Building Bazley's bound for ¹A′, ³A′ and ³A″ in HeH₃³⁺ (R × 2R rectangle, R = 1.5 bohr)

Two electrons move in the continuum around fixed nuclei: He, H(1), H(2) and H(3) go round a rectangle, whose side He–H(1) is R and whose side H(1)–H(2) is 2R, where R = 1.5. In atomic units Ĥ = h₁ + h₂ + 1/r₁₂, with h = −∇²/2 − 2/r_He − 1/r_H(1) − 1/r_H(2) − 1/r_H(3). Energies omit the nuclear repulsion, 1/1.5 + 2/1.5 + 1/3 + 2/3 + 1/3.354 + 2/3.354 ≈ 3.894. The point group is Cs, with He at (1.34, 0, 0), H(1) at (0.67, 1.34, 0), H(2) at (−2.01, 0, 0) and H(3) at (−1.34, −1.34, 0). In each of the sectors ¹A′ (totally symmetric), ³A′ and ³A″ (transforming like z), the levels are E₀ ≤ E₁ ≤ …, with each multiplet counted once. Which configurations carry the lower bound on E₀?

Bounds are rounded outwards (lower ones down, upper ones up). Gaps and percentages come from the printed numbers.

The states of h below −0.619 are counted by the eigenvalues above 1 of its Birman–Schwinger kernel. Expanding that in 2024 Sturmians, with a bound on the rest, shows that eigenvalue number 28 is at most 0.985, so there are only 27: 18×a′ + 9×a″. Gaussian orbitals |i⟩ approximate those, and 5×a′ + 2×a″ more, marked °, allow for correlation. Bounds on their residuals prove h ≥ Σ eᵢ|i⟩⟨i| − 0.619(1 − P), where P projects on all 34. These are the main ones used below, with their radius about the centre of charge, their mean inverse distance from each kind of centre (which shows where they sit) and their e:

orbital | √⟨r²⟩ | ⟨1/r_He⟩ | ⟨1/r_H(1)⟩ | ⟨1/r_H(2)⟩ | ⟨1/r_H(3)⟩ | e
1a′ | 1.52 | 1.94 | 0.75 | 0.31 | 0.34 | −3.341
2a′ | 1.96 | 0.44 | 0.40 | 0.90 | 0.92 | −2.261
3a′ | 1.92 | 0.73 | 1.14 | 0.37 | 0.40 | −2.014
1a″ | 2.18 | 0.59 | 0.52 | 0.34 | 0.36 | −1.592
4a′ | 2.2 | 0.54 | 0.41 | 0.72 | 0.52 | −1.575
5a′ | 2.5 | 0.44 | 0.49 | 0.52 | 0.70 | −1.488
6a′ | 3.0 | 0.57 | 0.41 | 0.29 | 0.33 | −1.329
2a″ | 2.8 | 0.39 | 0.36 | 0.45 | 0.45 | −1.210
7a′ | 3.3 | 0.38 | 0.38 | 0.36 | 0.37 | −1.105
3a″ | 3.1 | 0.38 | 0.39 | 0.30 | 0.31 | −1.050
4a″ | 4.2 | 0.32 | 0.30 | 0.24 | 0.25 | −0.877
15a′ | 5.1 | 0.28 | 0.25 | 0.21 | 0.24 | −0.742
10a″° | 3.4 | 0.50 | 0.41 | 0.40 | 0.41 | −0.454
11a″° | 3.4 | 0.75 | 0.44 | 0.35 | 0.37 | −0.266
23a′° | 3.3 | 1.56 | 0.50 | 0.31 | 0.29 | −0.235

Without repulsion a configuration has its bare energy, the sum of its e. A state with an electron outside P is only known to lie above −3.341 − 0.619 = −3.960, a ceiling on every bound from these orbitals. Bazley's projection restores part of the repulsion: by Cauchy–Schwarz, 1/r₁₂ is at least the operator that is (Q r₁₂ Q)⁻¹ on a set Q of configurations and 0 elsewhere, so that replacement lowers every level. A bound is set either by an eigenvalue of the matrix inside Q or by something left outside. Q starts from the lowest configuration. Each later step adds the lowest one outside if that holds the bound down, and otherwise the one that gains most at that step. The first few give a certificate: with their bare energies D on a diagonal and a rounded matrix M ≥ Q r₁₂ Q, completing squares in D + M⁻¹ − x leaves as many negative ones as there are eigenvalues below x. That is done with the exact M⁻¹ and shown rounded, without terms under 0.0005, and rounding M and x can leave it a little below the table's row for the same configurations. The conclusions use each table's last row, and not these short certificates.

¹A′ has 23·24/2 (a′⊗a′) + 11·12/2 (a″⊗a″) = 342 configurations. From above, 256 correlated Gaussians give −5.6147, which leaves 1.0673 to recover from bare (1a′)².

added to Q | its bare energy | bound set by | E₀ ≥ | recovered
(1a′)² | −3.341 − 3.341 = −6.682 | Q's matrix | −5.790 | 83.6%
1a′ 6a′ | −3.341 − 1.329 = −4.670 | Q's matrix | −5.775 | 85.0%
1a′ 23a′° | −3.341 − 0.235 = −3.576 | Q's matrix | −5.765 | 85.9%
1a′ 15a′ | −3.341 − 0.742 = −4.083 | Q's matrix | −5.759 | 86.5%
(3a′)² | −2.014 − 2.014 = −4.028 | Q's matrix | −5.755 | 86.9%
1a′ 2a′ | −3.341 − 2.261 = −5.602 | Q's matrix | −5.751 | 87.2%
1a′ 3a′ | −3.341 − 2.014 = −5.355 | Q's matrix | −5.747 | 87.6%
all 342 |  | Q's matrix | −5.688 | 93.1%

For the first three, with x = −5.766:

rows of M | rows of M⁻¹, to four decimals | diagonal of D + M⁻¹ − x
1.121  −0.254  −0.161 | 0.9263  0.1023  0.0772 | 0.0103
−0.254  2.549  −0.330 | 0.1023  0.4108  0.0642 | 1.5068
−0.161  −0.330  2.368 | 0.0772  0.0642  0.4365 | 2.6265

The quadratic form is about 2.626(v₃ + 0.029v₁ + 0.024v₂)² + 1.505(v₂ + 0.067v₁)² + 0.0014v₁². Outside Q nothing is below 1a′ 2a′ at −5.602, so E₀ ≥ −5.766, against the table's −5.765.

³A′ has 23·22/2 (a′⊗a′) + 11·10/2 (a″⊗a″) = 308 configurations. From above, 256 correlated Gaussians give −5.2330, which leaves 0.3690 to recover from bare 1a′ 2a′.

added to Q | its bare energy | bound set by | E₀ ≥ | recovered
1a′ 2a′ | −3.341 − 2.261 = −5.602 | 1a′ 3a′ | −5.355 | 66.9%
1a′ 3a′ | −3.341 − 2.014 = −5.355 | Q's matrix | −5.261 | 92.4%
1a′ 4a′ | −3.341 − 1.575 = −4.916 | Q's matrix | −5.256 | 93.8%
2a′ 4a′ | −2.261 − 1.575 = −3.836 | Q's matrix | −5.254 | 94.3%
1a′ 7a′ | −3.341 − 1.105 = −4.446 | Q's matrix | −5.252 | 94.9%
2a′ 5a′ | −2.261 − 1.488 = −3.749 | Q's matrix | −5.251 | 95.1%
1a′ 5a′ | −3.341 − 1.488 = −4.829 | Q's matrix | −5.250 | 95.4%
all 308 |  | Q's matrix | −5.243 | 97.3%

For the first three, with x = −5.258:

rows of M | rows of M⁻¹, to four decimals | diagonal of D + M⁻¹ − x
2.93  −0.28  −0.50 | 0.3568  0.0469  0.0648 | 0.0128
−0.28  2.09  0.03 | 0.0469  0.4847  0.0033 | 0.3877
−0.50  0.03  2.73 | 0.0648  0.0033  0.3781 | 0.7201

The quadratic form is about 0.720(v₃ + 0.090v₁ + 0.005v₂)² + 0.388(v₂ + 0.120v₁)² + 0.0014v₁². Outside Q nothing is below 1a′ 5a′ at −4.829, so E₀ ≥ −5.258, against the table's −5.256.

³A″ has 23·11 (a′⊗a″) = 253 configurations. From above, 256 correlated Gaussians give −4.4575, which leaves 0.4755 to recover from bare 1a′ 1a″.

added to Q | its bare energy | bound set by | E₀ ≥ | recovered
1a′ 1a″ | −3.341 − 1.592 = −4.933 | 1a′ 2a″ | −4.551 | 80.3%
1a′ 2a″ | −3.341 − 1.210 = −4.551 | Q's matrix | −4.495 | 92.1%
1a′ 4a″ | −3.341 − 0.877 = −4.218 | Q's matrix | −4.489 | 93.4%
1a″ 6a′ | −1.592 − 1.329 = −2.921 | Q's matrix | −4.486 | 94.0%
1a′ 10a″° | −3.341 − 0.454 = −3.795 | Q's matrix | −4.484 | 94.4%
1a′ 11a″° | −3.341 − 0.266 = −3.607 | Q's matrix | −4.483 | 94.6%
3a′ 3a″ | −2.014 − 1.050 = −3.064 | Q's matrix | −4.482 | 94.8%
all 253 |  | Q's matrix | −4.471 | 97.2%

For the first three, with x = −4.493:

rows of M | rows of M⁻¹, to four decimals | diagonal of D + M⁻¹ − x
2.28  −0.45  −0.46 | 0.4603  0.0595  0.0492 | 0.0203
−0.45  3.24  0.29 | 0.0595  0.3184  −0.0164 | 0.2604
−0.46  0.29  3.95 | 0.0492  −0.0164  0.2601 | 0.5351

The quadratic form is about 0.535(v₃ + 0.092v₁ − 0.031v₂)² + 0.260(v₂ + 0.235v₁)² + 0.0014v₁². Outside Q nothing is below 1a′ 3a″ at −4.391, so E₀ ≥ −4.493, against the table's −4.489.

Taking out of the full Q every configuration with an orbital of one symmetry lowers the bounds by:

orbitals | ¹A′ | ³A′ | ³A″
a′ | 0.994 (to bare (1a′)²) | 0.359 (to bare 1a′ 2a′) | 0.462 (to bare 1a′ 1a″)
a″ | 0.011 | 0.001 | 0.462 (to bare 1a′ 1a″)

The full bounds took 36 s. In the vector that attains each (uncertified), the slack comes from the projected repulsion and from replacing h by e. Those two parts reach from the unrounded bound up to that vector's own true energy, and so need not add up to the gap to the Gaussians' upper bound. That gap is also given relative to the ionization energy (the ion's ground energy, from a separate trial function, less this level's upper bound: −3.336 + 5.614 = 2.278 for ¹A′, −3.336 + 5.233 = 1.897 for ³A′, −3.336 + 4.457 = 1.121 for ³A″).

sector | leading weights | true − projected repulsion | ⟨h₁ + h₂⟩ − bare | gap
¹A′ | (1a′)² 0.936, 1a′ 2a′ 0.036, 1a′ 3a′ 0.0092 | 0.9770 − 0.8989 = 0.0781 | 0.0125 | 0.0733 (3.2%)
³A′ | 1a′ 2a′ 0.972, 1a′ 3a′ 0.014, 1a′ 4a′ 0.0094 | 0.3477 − 0.3451 = 0.0026 | 0.0075 | 0.0100 (0.53%)
³A″ | 1a′ 1a″ 0.904, 1a′ 2a″ 0.075, 1a′ 4a″ 0.014 | 0.4237 − 0.4163 = 0.0074 | 0.0075 | 0.0135 (1.2%)